Lower bounds from spin-reflection positivity for an open chain of 10 sites in the Hubbard model

The 10 sites have one orbital each, and the nine bonds are 1–2–…–10. The Hamiltonian is H = −t Σ hᵢⱼ + U Σ nᵢ↑nᵢ↓, where hᵢⱼ = Σσ (c†ᵢσ cⱼσ + h.c.) hops along a bond. Here t = 1 and U = 12, so energies are in units of t.

E(M) is the lowest energy of this finite lattice model with 10 electrons and Sᶻ = M, that is, with total spin at least M. We certify these energies and the spin gap.

Bounds are rounded outwards (lower ones down, upper ones up), unless marked ≈. Differences and percentages come from the printed numbers, and errors marked < are rounded up.

Sites 1, 3, 5, 7 and 9 form one sublattice, against five in the other, and we start from half the difference, M = 0. Exchange particles and holes for the down spins, with a sign on one sublattice. A state becomes a 252×252 matrix W, indexed by the occupations a of five up electrons and b of five down holes. H acts as L(W) = TW + WT + D∘W, where T is the spinless hopping, ∘ multiplies entries, and D(a, b) = 60 − 12a·b. The cross term is minus a Gram matrix.

Replacing a Hermitian W by |W| can't raise that term and changes no other, so some lowest state has W₀ ⪰ 0 (Lieb). If W ≻ 0 and L(W) ⪰ eW, then E(0) tr(W₀W) = tr(W₀L(W)) ≥ e tr(W₀W). This matrix form of Barta's bound needs only 252×252 factorizations for 63,504 amplitudes. The one-electron levels are ±1.9190, ±1.6825, ±1.3097, ±0.8308 and ±0.2846. W = 1 has L(W) = 2T, so the lowest five give e ≈ 2×(−6.0266) = −12.0532. The best determinant found gives −1.49072 and a converged Lanczos vector −2.11308. Errors below are measured from the latter, as shares of the correlation energy between the two, 0.62236.

The matrix exp(−βT) is a projected spin-density-wave state, and multiplying its entries by exp(−gD), a Gutzwiller factor, keeps it positive. With tr W² = 1 and δ = 10⁻⁷ added to the diagonal, the largest e and the Rayleigh quotient bracket E(0) (a dash is below −100):

β | g = 0 | g = 0.05 | g = 0.1 | g = 0.2 | g = 0.3
0.07 | [−7.5, −1.1] | [−9.4, −0.6] | [−10.6, −0.3] | [−11.6, −0.1] | [−12.0, 0.0]
0.15 | [−3.2, −1.63] | [−6.7, −1.23] | [−9.0, −0.7] | [−11.1, −0.2] | [−11.8, 0.0]
0.2 | [−7.3, −1.59] | [−5.2, −1.47] | [−8.0, −0.9] | [−10.8, −0.3] | [−11.7, −0.1]
0.4 | [−42, 0.6] | [−7.0, −1.63] | [−4.7, −1.56] | [−9.5, −0.6] | [−11.3, −0.2]
0.7 | [–, 6.0] | [−22, −0.3] | [−4.1, −1.82] | [−8.0, −1.0] | [−10.8, −0.3]
1.5 | [–, 14.3] | [−45, 3.7] | [−14, −1.0] | [−7.0, −1.40] | [−10.1, −0.5]

The best lower bound here, at β = 0.15 and g = 0, errs by 175%, and the best upper bound, at β = 0.7 and g = 0.1, by 47%. Lanczos vectors grown from W = 1 needn't be positive, so δ is tuned for their lower bounds.

steps | least eigenvalue of W | δ | E(0) ≥ | error | E(0) ≤ | error
4 | 0.02 | 0.03 | −3.77 | 266% | −1.680 | 70%
8 | −0.03 | 0.1 | −5.71 | 578% | −1.986 | 20%
12 | −0.01 | 0.03 | −6.95 | 777% | −2.057 | 9.0%
16 | −0.009 | 0.03 | −7.22 | 821% | −2.090 | 3.7%
24 | −4×10⁻⁴ | 0.003 | −6.15 | 649% | −2.1113 | 0.29%
32 | −0.001 | 0.003 | −5.75 | 584% | −2.11287 | 0.034%
48 | −2×10⁻⁵ | 10⁻⁴ | −3.93 | 292% | −2.11308 | <0.002%

After 139 Lanczos steps, W's eigenvalues begin 0.359, 0.341, 0.245, 0.236 and 0.213. With δ = 10⁻¹⁰ it proves −2.11310 ≤ E(0) ≤ −2.11308, in 0.4 s. Other sectors go the same way.

M | size of W | free electrons | E(M) ≥ | E(M) ≤ | E(M) − E(M − 1)
0 | 252 | −12.0532 | −2.1131 | −2.1130 | –
1 | 210 | −11.4840 | −2.0071 | −2.0070 | [0.1059, 0.1061]
2 | 120 | −9.8224 | −1.6893 | −1.6892 | [0.3177, 0.3179]
3 | 45 | −7.2030 | −1.2129 | −1.2128 | [0.4763, 0.4765]
4 | 10 | −3.8380 | −0.6335 | −0.6334 | [0.5793, 0.5795]
5 | 1 | 0.0000 | 0.0000 | 0.0000 | [0.6334, 0.6335]

So the ground state is a singlet, and the lowest state of higher spin is 0.1059 to 0.1061 above it, against 0.5692 for free electrons.